The low levels of Li₂H₄⁹⁺ as a piece of the face-centred cubic lattice

Nuclei 1–6, of charges 3, 1, 1, 1, 1, 3, are fixed at (0,0,1), (1,1,1), (1,2,0), (1,2,2), (2,2,1) and (3,3,1), in units of 0.6/√2. An electron in ℝ³, at distances r₁, …, r₆ from them, has H = −½Δ − 3/r₁ − 1/r₂ − 1/r₃ − 1/r₄ − 1/r₅ − 3/r₆ in atomic units. Which levels lie below −6.125, and in what order?

Bounds are rounded outwards (lower ones down, upper ones up). Gaps come from the printed bounds.

The point group C₂v makes the sites within {1,6}, {2,5} and {3,4} equivalent. Its 4 symmetry sectors are named here by a function that belongs to each, about the centroid, (s) being the invariant one. The second level of (s) is called 2(s). One s orbital on each of the 6 sites spans 3×(s), (z) and 2×(x+y), and the 18 p orbitals span 6×(s), 4×(z), 5×(x+y) and 3×(z(x+y)).

The table gives the distances Rᵢⱼ and, from their unrounded values, the potential of the other charges Zⱼ and ⟨H⟩ (rounded up) in each nucleus's own 1s orbital.
site | to 1 | to 2 | to 3 | to 4 | to 5 | to 6 | Σ Zⱼ/Rᵢⱼ | 1s energy
1 | 0 | 0.6 | 1.04 | 1.04 | 1.2 | 1.8 | 6.09 | −10.4
2 | 0.6 | 0 | 0.6 | 0.6 | 0.6 | 1.2 | 12.5 | −7.68
3 | 1.04 | 0.6 | 0 | 0.849 | 0.6 | 1.04 | 10.3 | −7.30

By Birman–Schwinger, the levels below −(3.5)²/2 are as many as the eigenvalues above 3.5 of Σ ZᵢPᵢₙ/n, where Zᵢ is site i's charge and Pᵢₙ projects on its shell n of Sturmians (hydrogen orbitals with exponent 3.5) in the inner product of −½Δ + 6.125. Past shell N, replacing 1/n by 0 can only lower that count, and by 1/(N+1) only raise it. The larger count is finite once 10/(N+1) < 3.5, from N = 2 on. Interval arithmetic gives these numbers of levels in each sector, and of states in all:
N | (s) | (z) | (x+y) | others | states | time
2 | 1–7 | 0–2 | 1–5 | 0–1 | 2–15 | 40 ms
3 | 1–3 | 0–1 | 1–2 | 0 | 2–6 | 40 ms
4 | 2–3 | 1 | 1 | 0 | 4–5 | 60 ms
6 | 3 | 1 | 1 | 0 | 5 | 0.1 s
So exactly 5 states, not counting spin, lie below −6.125.

Moving the exponent from 3.5 until a count changes encloses each level E.
level | N=4 (0.2 s) | N=8 (0.7 s) | N=12 (9.3 s) | functions | last gap/(−E)
1(s) | [−12.20, −11.24] | [−11.89, −11.77] | [−11.860, −11.821] | 1092 | 0.3%
2(s) | [−9.00, −6.58] | [−8.26, −7.92] | [−8.18, −8.06] | 1092 | 1%
3(s) | [−6.84, −6.00] | [−6.747, −6.717] | [−6.7411, −6.7344] | 1092 | 0.1%
1(z) | [−7.21, −6.71] | [−7.124, −7.105] | [−7.1198, −7.1156] | 936 | 0.06%
1(x+y) | [−11.4, −9.1] | [−10.68, −10.39] | [−10.606, −10.512] | 1014 | 0.9%
Of 7 pairs of levels in different sectors, these columns order 4, 7 and 7. N = 12 proves 1(s) < 1(x+y) < 2(s) < 1(z) < 3(s).

The first excitation, to 1(x+y), costs between 1.21 and 1.35.

With all lengths times 2, N = 12 gives 1(s) in [−7.79, −7.47], 1(x+y) in [−7.76, −7.41], 2(s) in [−6.307, −6.220], 1(z) in [−4.8435, −4.8348] and 3(s) in [−4.5756, −4.5655]. These enclosures don't show that any pair changes order.